Pairing of 8 active electrons in shells of a circular disc: quasi-spin bounds

Above five frozen levels, the model keeps seven levels at ε = 0, 0.9, 2.2, 2.6, 2.8, 4.6, 5 (in model units), with room for Ω = 2, 2, 2, 1, 2, 2, 2 time-reversed pairs. All 8 electrons are paired (seniority 0). With p_j pairs in level j, and S₊ = Σ S_j₊ creating a pair in any state,
H = 1.8 p₂ + 4.4 p₃ + 5.2 p₄ + 5.6 p₅ + 9.2 p₆ + 10 p₇ − G S₊S₋, G = 0.2.
Bound the lowest energy E in this sector.

Bounds are rounded outwards (lower ones down, upper ones up), and the terms that go into them to the safe side. Gaps come from the printed numbers, unless stated otherwise.

The levels are quasi-spins 1, 1, 1, 1/2, 1, 1, 1, with S_j₊S_j₋ = p_j(Ω_j − p_j + 1). The Fermi sea p = (2, 2, 0, 0, 0, 0, 0) gives E ≤ 3.6 − 0.2·(2·1 + 2·1) = 2.8. The total quasi-spin is ≤ 13/2, so its Casimir gives S₊S₋ ≤ 4·10 = 40 and E ≥ 3.6 − 0.2·40 = −4.4. The state φ that attains 40 fills each level to 4/13, and has energy (4/13)·67.2 − 8 ≤ 12.677.

Schur complement. The state φ draws 4 of 13 places without replacement, so its energy variance is (4·9/12)·[504.24/13 − (67.2/13)²] ≤ 36.2003. Orthogonal to φ the quasi-spin is ≤ 11/2, so S₊S₋ ≤ 3·9 and H ≥ 3.6 − 0.2·27 = −1.8. With φ's energy rounded down, the lower root of (12.6769 − E)(−1.8 − E) = 36.2003 gives E ≥ −3.975.

Two-level pieces. Write H as a sum of six pieces, each with one step of the spectrum and a share of G, so that E is at least the sum of their minima. With q pairs above level k, a piece is tridiagonal in q, for two quasi-spins that Perron–Frobenius makes maximal.
k | piece | quasi-spins | q | lowest ≥
1 | 1.8 q − 0.002 S₊S₋ | 1, 11/2 | 2 to 4 | 3.5558
2 | 2.6 q − 0.152 S₊S₋ | 2, 9/2 | 0 to 4 | −1.4606
3 | 0.8 q − 0.032 S₊S₋ | 3, 7/2 | 0 to 4 | −0.5254
4 | 0.4 q − 0.01 S₊S₋ | 7/2, 3 | 0 to 4 | −0.1869
5 | 3.6 q − 0.002 S₊S₋ | 9/2, 2 | 0 to 4 | −0.0482
6 | 0.8 q − 0.002 S₊S₋ | 11/2, 1 | 0 to 2 | −0.0644
Piece 1 has diagonal (3.556, 5.342, 7.136) and off-diagonal −0.002·(√54, 8). Shifted by −3.5558, its pivots are 0.000200, 0.706, 3.6 > 0.
Piece 2 has diagonal (−0.608, 0.32, 1.856, 4, 6.752) and off-diagonal −0.152·(6, √96, √126, √96). Shifted by 1.4606, its pivots are 0.853, 0.805, 0.562, 0.277, 0.19 > 0.
Piece 6 has diagonal (−0.064, 0.742, 1.556) and off-diagonal −0.002·(8, √54). Shifted by 0.0644, its pivots are 0.000400, 0.166, 1.6 > 0.
Summing all six, E ≥ 1.270.

Pair vibrations (RPA). Close the lowest two levels, with four pairs and energy 3.6. Let b = S_j₋/√Ω_j above and S_j₊/√Ω_j below. Then b†b is at most the number of excitations and [b, b†] ≤ 1, so Bogoliubov's sum of squares for true bosons, if stable, still bounds H from below. Give the bosons the coupling 0.177, and bound the other 0.023 of G by the Casimir. The modes solve
2/z + 2/(z − 1.8) + 2/(4.4 − z) + 1/(5.2 − z) + 2/(5.6 − z) + 2/(9.2 − z) + 2/(10 − z) = 1/0.177.
At z = 2.8425 the left side is at most 0.70361 + 1.91847 + 1.28411 + 0.42418 + 0.72530 + 0.31459 + 0.27943 < 1/0.177, so this chemical potential is stable, and the roots below that are ≤ 0.3622 and 2.8425. Their shifts from the closed levels give the zero-point energy, so E ≥ 3.6 − (0.3622 − 0) − (2.8425 − 1.8) − 0.023·40 ≥ 1.275.

Barta. No off-diagonal element of H is positive, so E is at least the least local energy Hψ/ψ of any ψ > 0. With the amplitude Π x_j^p_j on each placement of the 4 pairs, Hψ/ψ = Σ 2ε_j p_j − G[4 + (Σ p_j/x_j)(Σ (Ω_j − p_j) x_j)]. For x = 1, 1, 0.239, 0.204, 0.19, 0.116, 0.109, the five lowest of the 140 fillings p and the highest are
(0, 0, 0, 0, 0, 2, 2): 38.4 − 0.2·(4 + 35.5901·5.062) ≥ 1.568
(0, 0, 0, 0, 2, 2, 0): 29.6 − 0.2·(4 + 27.7677·4.9) ≥ 1.587
(2, 2, 0, 0, 0, 0, 0): 3.6 − 0.2·(4 + 4·1.512) ≥ 1.590
(0, 0, 2, 1, 1, 0, 0): 19.6 − 0.2·(4 + 18.5334·4.64) ≥ 1.601
(0, 0, 1, 1, 2, 0, 0): 20.8 − 0.2·(4 + 19.6124·4.689) ≥ 1.607
(0, 2, 0, 0, 0, 0, 2): 23.6 − 0.2·(4 + 20.3487·3.294) ≥ 9.394
So E ≥ 1.568.

The projected BCS state (S₁₊ + 0.61 S₂₊ + 0.089 S₃₊ + 0.07 S₄₊ + 0.063 S₅₊ + 0.034 S₆₊ + 0.03 S₇₊)⁴|0⟩/4! has a squared norm of about 0.173, the t⁴ coefficient of (1 + t)² (1 + 0.3721 t)² (1 + 0.007921 t)² (1 + 0.0049 t) (1 + 0.003969 t)² (1 + 0.001156 t)² (1 + 0.0009 t)². It has ⟨p⟩ ≈ 1.94, 1.85, 0.0995, 0.0310, 0.0503, 0.0148, 0.0115 and, from unrounded values, Σ 2ε_j⟨p_j⟩ ≤ 4.46156 and ⟨S₊S₋⟩ ≥ 10.81808, so E ≤ 4.46156 − 0.2·10.81808 ≤ 2.2980. Barta's least and greatest local energies Hψ/ψ for a converged ψ > 0 (140 components, 30 ms) give 2.2812 ≤ E ≤ 2.2813, with ⟨p⟩ ≈ 1.94, 1.84, 0.107, 0.0329, 0.0537, 0.0152, 0.0125. That upper bound is a gain of 0.5187 on the sea, of which this projected state misses 3.2%.

The column G = 0.2 gives the gap from each lower bound above to 2.2813, as a share of that gain. The other two use their own gains, and retuned, unrounded bounds.
method | G = 0.05 | G = 0.2 | G = 0.8 | time
Casimir | 8946% | 1288% | 91% | <1 ms
Schur | 15570% | 1206% | 45% | <1 ms
two-level pieces | 122% | 195% | 12% | 0.4 s
bosons | 3.3% | 194% | 53% | 0.2 s
Barta | 253% | 138% | 6.0% | 90 ms